Electron capture from hydrogen (n = 4) into C⁵⁺ (n = 18)

An electron in ℝ³ has H = −½Δ − 6/r_A − 1/r_B in atomic units, with A and B fixed R apart. In ξ = (r_A+r_B)/R and η = (r_B−r_A)/R, the level 19wπ of CH⁶⁺ has axial angular momentum m = 1, one node in ξ and 16 nodes in η, and 20xπ has one more in η (the names are those of the united atom). How close do their energies E come for 150 ≤ R ≤ 230?

Bounds are rounded outwards (lower ones down, upper ones up). Percentages and the tables' bounds on the gap come from the printed numbers.

A's n = 18 parabolic state with n₁ = 1, n₂ = 15 has E ≈ −1/18 − 1/R − 63/R² − 7677/(2R³), and B's n = 4 state with n₂ = 1 has E ≈ −1/32 − 6/R + 720/R³. To order 1/R these uncertified curves meet at 5/(7/288) = 206, and with all their terms at 186. Their combinations have 15 + 1 = 16 or 17 nodes in η.

With E = −2p²/R², 2r_Ar_B(H−E) is the sum of X = −∂(ξ²−1)∂ + 1/(ξ²−1) + p²(ξ²−1) − 7Rξ on ξ > 1 and Y = −∂(1−η²)∂ + 1/(1−η²) + p²(1−η²) − 5Rη on |η| < 1. Both levels use X's second eigenvalue α, with Y's 17th or 18th β. Those never coincide, so 19wπ and 20xπ can't cross. As α + β grows with p and vanishes at a level, the level is above a trial energy exactly when α + β > 0 there. On Laguerre and Legendre series, X and Y are diagonal plus a sum of squares. Dropping the squares beyond a cut gives exact floors under α and β, and zeroing the coefficients beyond it gives ceilings.
At R = 184.6239 and p = 32.96855, 19wπ has α ≤ −1109.4821 and β ≤ 1109.4812, so α + β ≤ −0.0009, and 20xπ has α ≥ −1109.4822 and β ≥ 1109.4829, so α + β ≥ 0.0007. In Y, 1087(1−η²) − 923.1η crests at η = −0.42 with the value 1283.0, 173.5 above 19wπ's β ≈ 1109.5, so the electron has to tunnel from B to A.

At 184.6239, cuts at N Laguerre and L Legendre terms give:
N | L | 19wπ | 20xπ | apart by at least | time
5 | 46 | [−0.06441, −0.06377] | [−0.06382, −0.06358] | overlap | 30 ms
5 | 50 | [−0.063816, −0.063774] | [−0.063803, −0.063771] | overlap | 40 ms
6 | 54 | [−0.06377620, −0.06377557] | [−0.06377580, −0.06377538] | overlap | 40 ms
7 | 54 | [−0.063775641, −0.063775593] | [−0.063775445, −0.063775404] | 0.000000148 | 40 ms
7 | 58 | [−0.063775609, −0.063775600] | [−0.063775421, −0.063775411] | 0.000000179 | 40 ms
8 | 58 | [−0.063775602, −0.063775600] | [−0.063775413, −0.063775412] | 0.000000187 | 40 ms

From 150 to 230 the two trade places. The last column has each one's probability (uncertified) of being on B's side of the crest in Y's potential.
R | 19wπ | 20xπ | gap ≤ | on B
150 | [−0.0714, −0.0713] | [−0.0673, −0.0672] | 0.0042 | >0.99, 0.01
184.62 | [−0.06377622, −0.06377621] | [−0.06377576, −0.06377575] | 4.7×10⁻⁷ | 0.96, 0.04
184.6225 | [−0.06377580, −0.06377579] | [−0.06377556, −0.06377555] | 2.5×10⁻⁷ | 0.81, 0.19
184.6239 | [−0.0637756010, −0.0637756009] | [−0.0637754125, −0.0637754124] | 1.89×10⁻⁷ | 0.49, 0.51
184.625 | [−0.06377549, −0.06377548] | [−0.06377526, −0.06377525] | 2.4×10⁻⁷ | 0.23, 0.77
184.628 | [−0.06377525, −0.06377524] | [−0.06377476, −0.06377475] | 5.0×10⁻⁷ | 0.04, 0.96
230 | [−0.0616, −0.0615] | [−0.0574, −0.0573] | 0.0043 | <0.01, >0.99

A table says nothing between its rows, but the product RE falls as R grows, by the virial theorem. So on a stretch [x, y] the gap is at least (y × 20xπ's floor at y − x × 19wπ's ceiling at x)/y. For instance,
on [216, 230], (216×0.062 − 230×0.0574)/230 ≥ 0.000826;
on [206.1, 216], (206.1×0.0625 − 216×0.0591)/216 ≥ 0.000535;
on [199.4, 206.1], (199.4×0.0628 − 206.1×0.0604)/206.1 ≥ 0.000358;
on [184.62392, 184.62423], (184.62392×0.063775598 − 184.62423×0.06377537)/184.62423 ≥ 1.20×10⁻⁷;
on [184.62361, 184.62392], (184.62361×0.063775637 − 184.62392×0.06377541)/184.62392 ≥ 1.19×10⁻⁷;
on [184.62328, 184.62361], (184.62328×0.063775682 − 184.62361×0.063775447)/184.62361 ≥ 1.21×10⁻⁷;
on [157.7, 166.6], (157.7×0.0693 − 166.6×0.0653)/166.6 ≥ 0.000297;
on [150, 157.7], (150×0.0713 − 157.7×0.0662)/157.7 ≥ 0.00161.
63 stretches prove a gap of at least 1.00×10⁻⁷, 85 stretches (4.4 s) prove 1.70×10⁻⁷, and 136 stretches (7.3 s) prove 1.85×10⁻⁷. So the least gap is in [1.85×10⁻⁷, 1.89×10⁻⁷], which fixes it to 2.2%; its top end is 0.00060% of hydrogen's n = 4 binding energy.

The slopes of the two series differ by 5/R² − 126/R³ − 13676/R⁴ = 0.000115 at R = 185. With that, Landau–Zener theory (no bound) gives even odds of capture in one passage at the radial speed π(1.89×10⁻⁷)²/(2 ln 2 × 0.000115) = 7.0×10⁻¹⁰.